Bounds on ground-state correlations in the t–J model on a chain with triangles and four sites per cell at n = 7/8

Spin-½ electrons move on an infinite one-dimensional lattice with sites A, B, C and D in each cell, and the operators c are projected so that no site is doubly occupied. Each cell's bonds, with the far end's cell offset in brackets, are of four types:
  α: A–B, A–C
  β: A–D
  γ: B–C
  δ: A–A(1)
Coordination numbers are 5 for A, 2 for B and C, and 1 for D.

  H = Σ_bonds [−t T_ij + J(S_i·S_j − (1/4) n_i n_j)],

with T_ij = Σ_σ (c†_iσ c_jσ + h.c.), n_i = n_i↑ + n_i↓ and S_i the spin at i. Here t = 1 and J = 1.5. There are n = 7/8 electrons per site, or 7/2 per cell, and e is the ground-state energy per site. What can be proved about ⟨S(B0)·S(C0)⟩ and ⟨T(A0,D0)⟩ and about other local means, in any ground state averaged over the translations and point symmetries of H? Sites are named by position, so B1 is site B of cell 1.

Bounds and proved ranges are rounded outwards (lower ends down, upper ends up), and a tiny safety margin can shift even round values. Percentages and ratios come from the printed numbers.

Averaging also over spin rotations changes none of the means bounded here. The state's expectation values (moments) have the given density, and obey four more kinds of constraint. Minimizing and maximizing a mean over all symmetric moments that do so is a semidefinite program, whose dual certifies the range.

Positivity: ⟨O†O⟩ ≥ 0 for every O on one bond, and for all linear combinations of the following. Operators are taken from windows: those of radius 0 to 5, counted in bonds, around the site D0 hold 1, 2, 6, 14, 22 and 30 sites. The largest supplies c_i. That of radius 2 supplies S_i; n_i; c†_i c_j; c_i c_j; ñ_i c_j; S_i c_j; S_i S_j; S_i c_l. Here a pair i, j is a bond; l is two bonds from i; ñ_i = n_i − 2/3. Adjoints and all spin components are included. Positivity is also imposed for all O on the sites A0 B0 C0 D0 A1. These involve 695 moments and give e ≥ −1.1253.

Energy: a ground state lies below every trial state. Uncorrelated sites, filled at random, have energy −735/2048. A Fermi sea with one fixed spin direction on each site in a doubled cell (hardly any net spin, densities that differ by up to 0.50 on equivalent sites) gives e ≤ −0.8046. Matrix-product states of bond dimension 16, 40 and 100 give e ≤ −1.0999, −1.1028 and −1.1031. So the moments' energy is held below −1.1031.

Stationarity: ⟨[H, O]⟩ = 0 for every number-conserving O. A search among O of low degree gave 20 independent equations with no new moments, raising the bound to −1.1237. Examples follow. We write S_ij = ½ c†_i σ c_j + h.c. (σ being the Pauli matrices).
O = Σ_σ c†_iσ c_jσ − h.c., with i = B0, j = A0, gives after merging equivalent terms
  −2⟨n(A0)⟩ + 2⟨n(B0)⟩ − ⟨T(A0,B0)⟩ + ⟨T(B0,C0)⟩ + ⟨T(B0,D0)⟩ + 2⟨T(B0,A1)⟩ − 0.5⟨n(A0) T(B0,C0)⟩ + 0.5⟨n(B0) T(A0,C0)⟩ + 2⟨S(A0)·S(B0,C0)⟩ − 2⟨S(B0)·S(A0,C0)⟩ − 0.5⟨n(A0) T(B0,D0)⟩ + 0.375⟨n(D0) T(A0,B0)⟩ + 2⟨S(A0)·S(B0,D0)⟩ − 1.5⟨S(D0)·S(A0,B0)⟩ − ⟨n(A0) T(B0,A1)⟩ + 0.75⟨n(A1) T(A0,B0)⟩ + 4⟨S(A0)·S(B0,A1)⟩ − 3⟨S(A1)·S(A0,B0)⟩ = 0.
Without stationarity, the moments found at the lowest and highest ⟨S(B0)·S(C0)⟩ make it 0.12 and −0.26.
O = Σ_σ c†_iσ c_jσ − h.c., with i = D0, j = A0, gives after merging equivalent terms
  −2⟨n(A0)⟩ + 2⟨n(D0)⟩ + 2⟨T(B0,D0)⟩ + 2⟨T(D0,A1)⟩ − ⟨n(A0) T(B0,D0)⟩ + 0.75⟨n(B0) T(A0,D0)⟩ + 4⟨S(A0)·S(B0,D0)⟩ − 3⟨S(B0)·S(A0,D0)⟩ − ⟨n(A0) T(D0,A1)⟩ + 0.75⟨n(A1) T(A0,D0)⟩ + 4⟨S(A0)·S(D0,A1)⟩ − 3⟨S(A1)·S(A0,D0)⟩ = 0.
From the best trial state's unrounded means these terms are about −1.72, 1.89, −0.08, 0.15, 0.04, 0.13, −0.27, −0.0008, −0.07, 0.12, −0.27 and 0.08, which cancel to two decimals. Without stationarity, the moments found at the lowest and highest ⟨S(B0)·S(C0)⟩ make it 0.02 and −0.05.

Stability: the state is a ground state of H − μN for some chemical potential μ, so ⟨O†[H − μN, O]⟩ ≥ 0. This is imposed for linear combinations of one-site operators from the window of radius 2. Since μ is unknown, they have to conserve N. For Hermitian O it is the sum rule ⟨[O, [H, O]]⟩ ≥ 0:
  O = n(B0) gives ⟨T(A0,B0)⟩ + ⟨T(B0,C0)⟩ ≥ 0;
  O = Sᶻ(B0) gives 0.25⟨T(A0,B0)⟩ − ⟨S(A0)·S(B0)⟩ + 0.25⟨T(B0,C0)⟩ − ⟨S(B0)·S(C0)⟩ ≥ 0.

The table has the proved ranges as constraints are added, and then as some are weakened again.
constraints | ⟨S(B0)·S(C0)⟩ | ⟨T(A0,D0)⟩ | seconds
single bonds and energy | −0.750 to 0.250 | −0.501 to 0.501 | 0.1
positivity and energy | −0.673 to −0.377 | −0.009 to 0.396 | 6
+ stationarity | −0.651 to −0.404 | 0.054 to 0.353 | 5
+ stability | −0.651 to −0.404 | 0.054 to 0.353 | 5
all four, with the mean-field ceiling −0.8046 | −0.740 to 0.242 | −0.001 to 0.460 | 5
no energy ceiling | −0.740 to 0.243 | −0.001 to 0.465 | 4
no energy ceiling and no stability | −0.743 to 0.250 | −0.436 to 0.466 | 5
For ⟨S(B0)·S(C0)⟩, stationarity narrows the range by 17%. With no ceiling it is 4.0 times as wide. For ⟨T(A0,D0)⟩, stationarity narrows the range by 26%. With no ceiling it is 1.6 times as wide, and there stability cuts 48% of the range.

With all constraints, the proved ranges are these, beside uncertified values.
mean | bonds apart | proved range | best trial state | mean field
⟨n(B0)⟩ | 0 | 0.795 to 0.934 | 0.849 | 0.750
⟨n(D0)⟩ | 0 | 0.795 to 0.991 | 0.945 | 1.000
⟨n(A0)⟩ | 0 | 0.776 to 0.920 | 0.858 | 1.000
⟨T(A0,D0)⟩ | 1 | 0.054 to 0.353 | 0.168 | 0.000
⟨T(A0,A1)⟩ | 1 | 0.030 to 0.405 | 0.167 | 0.000
⟨T(A0,B0)⟩ | 1 | 0.180 to 0.310 | 0.264 | 0.000
⟨T(B0,C0)⟩ | 1 | 0.125 to 0.409 | 0.303 | 0.500
⟨T(D0,A1)⟩ | 2 | −0.119 to 0.207 | 0.075 | 0.000
⟨S(B0)·S(C0)⟩ | 1 | −0.651 to −0.404 | −0.523 | −0.063
⟨S(A0)·S(B0)⟩ | 1 | −0.143 to −0.044 | −0.093 | −0.125
⟨S(A0)·S(A1)⟩ | 1 | −0.283 to −0.020 | −0.124 | −0.250
⟨S(A0)·S(D0)⟩ | 1 | −0.515 to −0.225 | −0.422 | −0.250
⟨n(A0) n(B0)⟩ | 1 | 0.667 to 0.784 | 0.708 | 0.750
⟨n(A0) n(D0)⟩ | 1 | 0.632 to 0.909 | 0.804 | 1.000
⟨n(B0) n(C0)⟩ | 1 | 0.591 to 0.869 | 0.697 | 0.500
⟨n(A0) n(A1)⟩ | 1 | 0.558 to 0.850 | 0.728 | 1.000

The sign of the spin correlation is antiferromagnetic for ⟨S(B0)·S(C0)⟩, ⟨S(A0)·S(B0)⟩, ⟨S(A0)·S(A1)⟩ and ⟨S(A0)·S(D0)⟩. The ranges prove, for instance, ⟨S(A0)·S(B0)⟩ > ⟨S(B0)·S(C0)⟩, ⟨S(A0)·S(B0)⟩ > ⟨S(A0)·S(D0)⟩ and ⟨S(A0)·S(A1)⟩ > ⟨S(B0)·S(C0)⟩. They exclude the mean-field value of 11 of these means. The energy itself is known to 2.8% of the 0.7442 gained over the uncorrelated sites: −1.1237 ≤ e ≤ −1.1031.